Density-matrix bounds for carbonyl cyanide (C₃N₂O) as the C1–N1 bond stretches, (8e, 8o)

The model geometry is planar C2v, with these bond lengths in Å: C1–N1, C3–N2 1.14; C1–C2, C2–C3 1.46; C2–O 1.19. Angles: N1–C1–C2 180°, C2–C3–N2 180°, C3–C2–C1 108°. From there C1–N1 is set to r = 1, 1.14, 1.4, 1.7, 1.9, 2.3 and 2.8 Å, the pieces moving rigidly. At each point H is the Coulomb Hamiltonian of 8 electrons in the 8 natural orbitals of a ¹A′ CASSCF/6-31G solution, with 16 inner orbitals (14 a′, 2 a″) kept full. This finite model is defined by its integrals in double precision, and its lower bounds say nothing about the continuum.

Orbitals at 1.14 Å (Cs labels; main atomic weights):
1 (a′): σ(C1–C2); C1 2s 39%, C2 2p 29%, C1 2p 10%
2 (a′): σ(C1–N1); N1 2p 51%, C1 2p 33%
3 (a″): π(C1–N1); N1 2p 50%, C1 2p 48%
4 (a′): in-plane π(C1–N1); N1 2p 52%, C1 2p 47%
5 (a′): in-plane π*(C1–N1); C1 2p 50%, N1 2p 48%
6 (a″): π*(C1–N1); N1 2p 50%, C1 2p 47%
7 (a′): σ*(C1–N1, C1–C2); C1 2s 51%, C2 2p 14%, N1 2p 14%
8 (a′): σ*(C1–N1, C1–C2); C1 2p 43%, C2 2p 13%, N1 2s 13%

E(r) is H's lowest singlet eigenvalue, in millihartree (mEh) from −297.148 hartree. The correlation energy will mean its depth below the restricted Hartree–Fock solution of H that is reached from Φ, the closed-shell determinant of these orbitals with most weight in that state. How do the lower bounds hold up along this path, and do MP2 or coupled cluster fall below them?

Energy bounds are rounded outwards (lower ones down, upper ones up), and MP2, CCSD and CCSD(T) energies towards E. The bounds' gaps, and the percentages that follow, come from the printed numbers.

⟨H⟩ is linear in the one- and two-electron density matrices (the moments), so its minimum under conditions that every state obeys is a lower bound, here certified in interval arithmetic. The minimizing moments are called the optimum. With annihilators a, occupations n = a†a and their total N, ⟨B†B⟩ ≥ 0 for any linear combination B of monomials aa (D), a†a† (Q) or a†a (G). For aaa (T1) or a†aa (T2), the three-electron terms cancel in ⟨B†B + BB†⟩ ≥ 0. The moments are spin-invariant, and obey the sum rules ⟨X(N − 8)⟩ = ⟨XS_z⟩ = 0 for X = 1 or a†a.

Full CI gives the trial state Ψ (¹A′), which is numerically exact, so the gaps below are the lower bounds' own slack.
r | natural occupations | weight of Φ | correlation energy | E ≤
1 Å | 1.99 1.98 1.96 1.96 0.04 0.04 0.02 0.01 | 0.94 | 126 | −52.159
1.14 Å | 1.98 1.98 1.93 1.93 0.07 0.07 0.02 0.01 | 0.92 | 151 | −151.568
1.4 Å | 1.98 1.96 1.87 1.87 0.13 0.13 0.05 0.02 | 0.85 | 208 | −100.85
1.7 Å | 1.98 1.90 1.71 1.70 0.30 0.29 0.11 0.02 | 0.69 | 258 | 19.07
1.9 Å | 1.98 1.81 1.53 1.51 0.49 0.47 0.19 0.02 | 0.52 | 272 | 75.82
2.3 Å | 1.98 1.51 1.19 1.18 0.82 0.81 0.49 0.02 | 0.22 | 329 | 127.161
2.8 Å | 1.98 1.23 1.06 1.05 0.95 0.94 0.77 0.02 | 0.10 | 380 | 140.413

Lower bounds, with each gap as a share of the correlation energy:
r | DQ | DQG | DQG+T1 | DQG+T1+T2
1 Å | −620 (451%) | −63.74 (9.2%) | −56.11 (3.1%) | −52.737 (0.46%)
1.14 Å | −896 (493%) | −166.05 (9.6%) | −157.18 (3.7%) | −152.574 (0.67%)
1.4 Å | −1248 (552%) | −123.0 (11%) | −110.98 (4.9%) | −103.29 (1.2%)
1.7 Å | −1647 (646%) | −10.1 (11%) | 4.12 (5.8%) | 14.22 (1.9%)
1.9 Å | −1813 (694%) | 45.1 (11%) | 61.38 (5.3%) | 70.63 (1.9%)
2.3 Å | −2037 (658%) | 104.9 (6.8%) | 120.61 (2.0%) | 125.462 (0.52%)
2.8 Å | −2224 (622%) | 130.23 (2.7%) | 139.032 (0.36%) | 140.144 (0.071%)
mean seconds | 0.4 | 0.6 | 1.3 | 8.6

Next is the DQG optimum, uncertified. An eigenvalue is the least value of a condition's mean square over B with coefficients of norm 1 (– if above −10⁻⁵).
r | DQG gap | largest difference from Ψ's occupations | T1 eigenvalue | T2 eigenvalue | gap closed by T1
1 Å | 11.581 | 0.0057 | −0.0047 | −0.0066 | 66%
1.14 Å | 14.482 | 0.0092 | −0.0063 | −0.0087 | 61%
1.4 Å | 22.15 | 0.017 | −0.0099 | −0.013 | 54%
1.7 Å | 29.17 | 0.013 | −0.025 | −0.033 | 49%
1.9 Å | 30.72 | 0.015 | −0.032 | −0.046 | 53%
2.3 Å | 22.261 | 0.094 | −0.075 | −0.093 | 71%
2.8 Å | 10.183 | 0.082 | −0.065 | −0.098 | 86%

At 1.14 Å, Ψ has the leading weights |22220000⟩ 0.919, |22111100⟩ 0.019, |22020200⟩ 0.016 (digits are occupations of that point's natural orbitals, in order). The DQG optimum violates T1, for example on orbitals 1 [σ(C1–C2)], 4 [in-plane π(C1–N1)] and 5 [in-plane π*(C1–N1)]. Take B₁ = a₅↑a₁↓a₁↑ and B₂ = a₅↑a₄↓a₄↑ (braces are anticommutators).
rounded mean of | Ψ | DQG
{B₁†, B₁} = n₁↑n₁↓n₅↑ + (1−n₁↑)(1−n₁↓)(1−n₅↑) = 1 − n₁↑ − n₁↓ − n₅↑ + n₁↑n₁↓ + n₁↑n₅↑ + n₁↓n₅↑ | 0.0353 | 0.0337
{B₂†, B₂} = n₄↑n₄↓n₅↑ + (1−n₄↑)(1−n₄↓)(1−n₅↑) | 0.0012 | −0.0003
{B₁†, B₂} = [n₅↑ + (1−n₅↑)]a†₁↑a†₁↓a₄↓a₄↑ = a†₁↑a†₁↓a₄↓a₄↑ | 0.0034 | 0.0070
The last column's −0.0003 for B₂ is already impossible, and the cross term makes it worse. For B = B₁ − 3B₂, ⟨B†B + BB†⟩ = 0.0337 − 9×0.0003 − 6×0.0070 = −0.0110, against 0.0257 in Ψ. Alone, this 2×2 block gives E ≥ −166.03, closing 0.1% of the gap.

That optimum also violates T2, for example on orbitals 1 [σ(C1–C2)], 3 [π(C1–N1)], 4 [in-plane π(C1–N1)], 5 [in-plane π*(C1–N1)] and 6 [π*(C1–N1)]. Take B₁ = a†₁↓a₆↑a₅↑, B₂ = a†₄↓a₃↑a₁↑ and B₃ = a†₁↓a₄↑a₃↑, with {B₁†, B₂} = 0.
rounded mean of | Ψ | DQG
{B₁†, B₁} = (1−n₁↓)n₅↑n₆↑ + n₁↓(1−n₅↑)(1−n₆↑) = n₁↓ − n₁↓n₅↑ − n₁↓n₆↑ + n₅↑n₆↑ | 0.9319 | 0.9310
{B₂†, B₂} = n₁↑n₃↑(1−n₄↓) + (1−n₁↑)(1−n₃↑)n₄↓ | 0.0220 | 0.0229
{B₃†, B₃} = (1−n₁↓)n₃↑n₄↑ + n₁↓(1−n₃↑)(1−n₄↑) | 0.0101 | 0.0030
{B₁†, B₃} = [(1−n₁↓) + n₁↓]a†₅↑a†₆↑a₄↑a₃↑ = a†₅↑a†₆↑a₄↑a₃↑ | 0.0491 | 0.0529
{B₂†, B₃} = [n₃↑ + (1−n₃↑)]a†₁↑a†₁↓a₄↓a₄↑ = a†₁↑a†₁↓a₄↓a₄↑ | 0.0034 | 0.0070
For B = B₁ + 3B₂ − 12B₃, the last column gives ⟨B†B + BB†⟩ = 0.9310 + 9×0.0229 + 144×0.0030 − 24×0.0529 − 72×0.0070 = −0.2045, against 1.1611 in Ψ. Alone, this 3×3 block gives E ≥ −166.03, closing 0.1% of the gap.

At 1.9 Å, where the DQG gap is largest in mEh, Ψ has the leading weights |22220000⟩ 0.517, |22202000⟩ 0.105, |22111100⟩ 0.097. The DQG optimum violates T1, for example on orbitals 3 [in-plane π(C1–N1)], 6 [in-plane π*(C1–N1)] and 7 [σ*(C1–N1)]. Take B₁ = a₇↓a₇↑a₆↑ and B₂ = a₆↑a₃↓a₃↑.
rounded mean of | Ψ | DQG
{B₁†, B₁} = n₆↑n₇↑n₇↓ + (1−n₆↑)(1−n₇↑)(1−n₇↓) = 1 − n₆↑ − n₇↑ − n₇↓ + n₆↑n₇↑ + n₆↑n₇↓ + n₇↑n₇↓ | 0.695 | 0.722
{B₂†, B₂} = n₃↑n₃↓n₆↑ + (1−n₃↑)(1−n₃↓)(1−n₆↑) | 0.003 | −0.001
{B₁†, B₂} = [n₆↑ + (1−n₆↑)]a†₇↑a†₇↓a₃↓a₃↑ = a†₇↑a†₇↓a₃↓a₃↑ | −0.028 | −0.083
The last column's −0.001 for B₂ is already impossible, and the cross term makes it worse. For B = B₁ + 6B₂, ⟨B†B + BB†⟩ = 0.722 − 36×0.001 − 12×0.083 = −0.310, against 0.467 in Ψ. Alone, this 2×2 block gives E ≥ 45.4, closing 1.0% of the gap.

That optimum also violates T2, for example on orbitals 2 [σ(C1–N1)], 3 [in-plane π(C1–N1)], 5 [π*(C1–N1)], 6 [in-plane π*(C1–N1)] and 7 [σ*(C1–N1)]. Take B₁ = a†₅↓a₇↑a₂↑ and B₂ = a†₅↓a₆↑a₃↑.
rounded mean of | Ψ | DQG
{B₁†, B₁} = n₂↑(1−n₅↓)n₇↑ + (1−n₂↑)n₅↓(1−n₇↑) = n₅↓ − n₂↑n₅↓ + n₂↑n₇↑ − n₅↓n₇↑ | 0.015 | 0.005
{B₂†, B₂} = n₃↑(1−n₅↓)n₆↑ + (1−n₃↑)n₅↓(1−n₆↑) | 0.014 | 0.003
{B₁†, B₂} = [(1−n₅↓) + n₅↓]a†₂↑a†₇↑a₆↑a₃↑ = a†₂↑a†₇↑a₆↑a₃↑ | −0.006 | −0.014
In the last column the cross term's size exceeds the Cauchy–Schwarz limit √(0.005×0.003) = 0.004. For B = B₁ + B₂, ⟨B†B + BB†⟩ = 0.005 + 0.003 − 2×0.014 = −0.020, against 0.017 in Ψ. Alone, this 2×2 block gives E ≥ 45.3, closing 0.7% of the gap.

At 2.8 Å, Ψ has the leading weights |22111100⟩ 0.112, |22220000⟩ 0.103, |22202000⟩ 0.085. The DQG optimum violates T1, for example on orbitals 2 [σ(C1–N1)], 4 [π(C1–N1)], 5 [π*(C1–N1)] and 7 [σ*(C1–N1)]. Take B₁ = a₅↑a₂↓a₂↑, B₂ = a₇↑a₄↓a₂↑ and B₃ = a₇↓a₄↑a₂↑.
rounded mean of | Ψ | DQG
{B₁†, B₁} = n₂↑n₂↓n₅↑ + (1−n₂↑)(1−n₂↓)(1−n₅↑) = 1 − n₂↑ − n₂↓ − n₅↑ + n₂↑n₂↓ + n₂↑n₅↑ + n₂↓n₅↑ | 0.336 | 0.423
{B₂†, B₂} = n₂↑n₄↓n₇↑ + (1−n₂↑)(1−n₄↓)(1−n₇↑) | 0.153 | 0.054
{B₃†, B₃} = n₂↑n₄↑n₇↓ + (1−n₂↑)(1−n₄↑)(1−n₇↓) | 0.050 | −0.004
{B₁†, B₂} = [n₂↑ + (1−n₂↑)]a†₂↓a†₅↑a₇↑a₄↓ = a†₂↓a†₅↑a₇↑a₄↓ | 0.211 | 0.171
{B₁†, B₃} = [n₂↑ + (1−n₂↑)]a†₂↓a†₅↑a₇↓a₄↑ = a†₂↓a†₅↑a₇↓a₄↑ | −0.103 | −0.043
{B₂†, B₃} = [n₂↑ + (1−n₂↑)]a†₄↓a†₇↑a₇↓a₄↑ = a†₄↓a†₇↑a₇↓a₄↑ | −0.049 | 0.019
The last column's −0.004 for B₃ is already impossible, and the cross terms make it worse. For B = B₁ − 2B₂ + 2B₃, ⟨B†B + BB†⟩ = 0.423 + 4×0.054 − 4×0.004 − 4×0.171 − 4×0.043 − 8×0.019 = −0.385, against 0.284 in Ψ. Alone, this 3×3 block, the better of two tried, gives E ≥ 130.34, closing 1.1% of the gap.

MP2, CCSD (iterated from the CISD amplitudes) and CCSD(T) are floating-point values for the same H, on the restricted Hartree–Fock solution that Φ relaxes to. A value below a lower bound is marked with the first rung that shows it. A – means that the method was not run, the reference being too poor, or did not converge. Unmarked values lie above E.
r | HOMO–LUMO gap (hartree) | MP2 | CCSD | CCSD(T)
1 Å | 1.00 | −42.2 | −51.09 | −51.32
1.14 Å | 0.82 | −145.6 | −149.60 | −149.84
1.4 Å | 0.59 | −108.4 < DQG+T1+T2 | −95.1 | −96.2
1.7 Å | 0.46 | 143.7 | 30.2 | −8.5 < DQG+T1
1.9 Å | 0.40 | 251.3 | 95.5 | −14.5 < DQG
2.3 Å | 0.31 | 372.7 | 194.9 | 38.6 < DQG
2.8 Å | 0.19 | 359.4 | – | –
MP2 is below this H's exact energy at 1.4 Å, by at least −103.29 − (−108.4) = 5.11 mEh (2.5% of the correlation energy). CCSD(T) is below this H's exact energy at 1.7 Å, 1.9 Å and 2.3 Å, at 2.3 Å by at least 125.462 − 38.6 = 86.862 mEh (26% of the correlation energy).

One point's lower bound and another's upper bound enclose E(2.8 Å) − E(1.14 Å), which the trial energies put at 291.981.
conditions | at least | at most | width over that
DQG | 130.23 − (−151.568) = 281.798 | 140.413 − (−166.05) = 306.463 | 8.4%
DQG+T1 | 139.032 − (−151.568) = 290.6 | 140.413 − (−157.18) = 297.593 | 2.4%
DQG+T1+T2 | 140.144 − (−151.568) = 291.712 | 140.413 − (−152.574) = 292.987 | 0.44%
DQG proves that 1.14 Å is the lowest of these points in this orbital space, whereas DQ cannot rule out 1 Å, 1.4 Å, 1.7 Å, 1.9 Å, 2.3 Å or 2.8 Å.